Partition function of an Ising spin glass on the cuboctahedron

Spins σ = ±1 on sites a to l have H = −ΣJσσ′ over 24 bonds.
J = 1: ad, bf, ci, cj, de, df, ej, fg, fh, hi, hk, ij, ik
J = −1: ab, ac, ae, bc, bh, dg, el, gk, gl, jl, kl
Bound ln Z at kT = 2.

Bounds are rounded outwards (lower ones down, upper ones up), and the gaps between them come from the printed numbers.

As a trial state, keep only the tree ae, bc, cj, df, ej, fh, gl, hi, ij, ik, jl. Correlations multiply along it, with t = tanh(1/2) = 0.4621, so the other bonds' J⟨σσ⟩ are: ab via ejc, −t⁴; ac via ej, t³; ad via ejihf, −t⁶; bf via cjih, −t⁵; bh via cji, t⁴; ci via j, t²; de via fhij, t⁵; dg via fhijl, −t⁶; el via j, t²; fg via hijl, t⁵; gk via lji, −t⁴; hk via i, t²; kl via ij, t³. Gibbs–Bogoliubov adds (3t² + 2t³ − t⁴ + t⁵ − 2t⁶)/T to 12 ln 2 + 11 ln cosh(1/2), so ln Z ≥ 10.036. Retuning the tree's correlations gives 10.437, with ij moving most, to 0.86.

If a random tree contains each bond with probability ρ, then H is the mean of tree models with couplings J/ρ, and convexity bounds ln Z from above. With the three trees
ab, ae, bc, de, df, fg, gl, hi, hk, ij, jl
ac, ad, bf, ci, de, df, fg, fh, ij, ik, kl
ae, bh, ci, cj, dg, ej, el, fh, gk, gl, hk
equally likely, ln Z ≤ 12 ln 2 + 5 ln cosh(3/2) + 6 ln cosh(3/4) ≤ 14.145. Over all 331,776 spanning trees, ρ is the effective resistance: 11/24 on every bond. That gives 13.870.

Any n sites can hold Σρ ≤ n − 1, and within that limit the best ρ evens out |J|/ρ. The densest part is the whole graph, with Σ|J| = 24 for eleven tree bonds. So ln Z ≤ 12 ln 2 + 11 ln cosh(12/11) ≤ 13.870, whatever the signs.

Splitting Z by the relative signs of some spins merges them into one, which feels the sum of their fields. Each line bounds one branch's ln Z with its own best ρ, after any constant ΣJσσ′/T among the merged spins.
a = f: field −c + 2d − e + g + h; 11 ln 2 + 9 ln cosh(10/9) + ln cosh(1) ≤ 12.7461
a = −f: field −2b − c − e − g − h; 11 ln 2 + 9 ln cosh(10/9) + ln cosh(1) ≤ 12.7461
a = f = b: field −2c + 2d − e + g; 10 ln 2 + 8 ln cosh(9/8) + ln cosh(1) ≤ 11.622
a = f = −b: field 2d − e + g + 2h; 10 ln 2 + 8 ln cosh(9/8) + ln cosh(1) ≤ 11.622
a = −f = b: field −2c − e − g − 2h; −1 + 10 ln 2 + 8 ln cosh(9/8) + ln cosh(1) ≤ 10.622
a = −f = −b: field −e − g; 1 + 10 ln 2 + 9 ln cosh(8/9) ≤ 11.099
a = f = b = d: field −2c; 1 + 9 ln 2 + ln cosh(1) + 7 ln cosh(6/7) ≤ 9.9793
a = f = b = −d: field −2c − 2e + 2g; −1 + 9 ln 2 + 7 ln cosh(8/7) + ln cosh(1) ≤ 9.4981
a = f = −b = d: field 2h; 1 + 9 ln 2 + ln cosh(1) + 7 ln cosh(6/7) ≤ 9.9793
a = f = −b = −d: field −2e + 2g + 2h; −1 + 9 ln 2 + 7 ln cosh(8/7) + ln cosh(1) ≤ 9.4981
a = −f = b = d: field −2c − 2g − 2h; −1 + 9 ln 2 + 7 ln cosh(8/7) + ln cosh(1) ≤ 9.4981
a = −f = b = −d: field −2c − 2e − 2h; −1 + 9 ln 2 + 7 ln cosh(8/7) + ln cosh(1) ≤ 9.4981
a = −f = −b = d: field −2g; 1 + 9 ln 2 + ln cosh(1) + 7 ln cosh(6/7) ≤ 9.9793
a = −f = −b = −d: field −2e; 1 + 9 ln 2 + ln cosh(1) + 7 ln cosh(6/7) ≤ 9.9793
The table sums Z over these branches and those of further splits, giving each its own retuned tree for the lower bound. The spins are picked greedily for the upper bound, in an untimed search. Gaps are relative to ln Z − 12 ln 2, which by enumeration is 2.745.
spins merged | ln Z ≥ | ln Z ≤ | gap | time
af | 10.503 | 13.440 | 107% | 0.1 s
afb | 10.705 | 12.708 | 73% | 0.2 s
afbd | 10.843 | 11.847 | 37% | 0.4 s
afbdk | 10.881 | 11.915 | 38% | 0.6 s
afbdkg | 10.928 | 11.503 | 21% | 1 s
afbdkgj | 10.996 | 11.269 | 9.9% | 2 s
afbdkgji | 11.034 | 11.140 | 3.9% | 2 s

Of eight rings of 3 bonds, abc, ade, bfh, dfg and gkl are frustrated; of six rings of 4 bonds, abfd, delg and fgkh are frustrated. Enumeration gives the levels −14 (×24), −10 (×136), −6 (×664), −2 (×1288), … and ln Z = 11.063. Bethe's choice ρ = 1 gives 11.201, which the bounds already show to be too high. At other temperatures, without branching, ln Z is bounded as follows.
T | tree ≥ | exact | reweighted ≤
8 | 8.41 | 8.50 | 8.73
4 | 8.73 | 9.04 | 9.88
1 | 16.56 | 17.29 | 24.84
1/2 | 30.15 | 31.18 | 48.70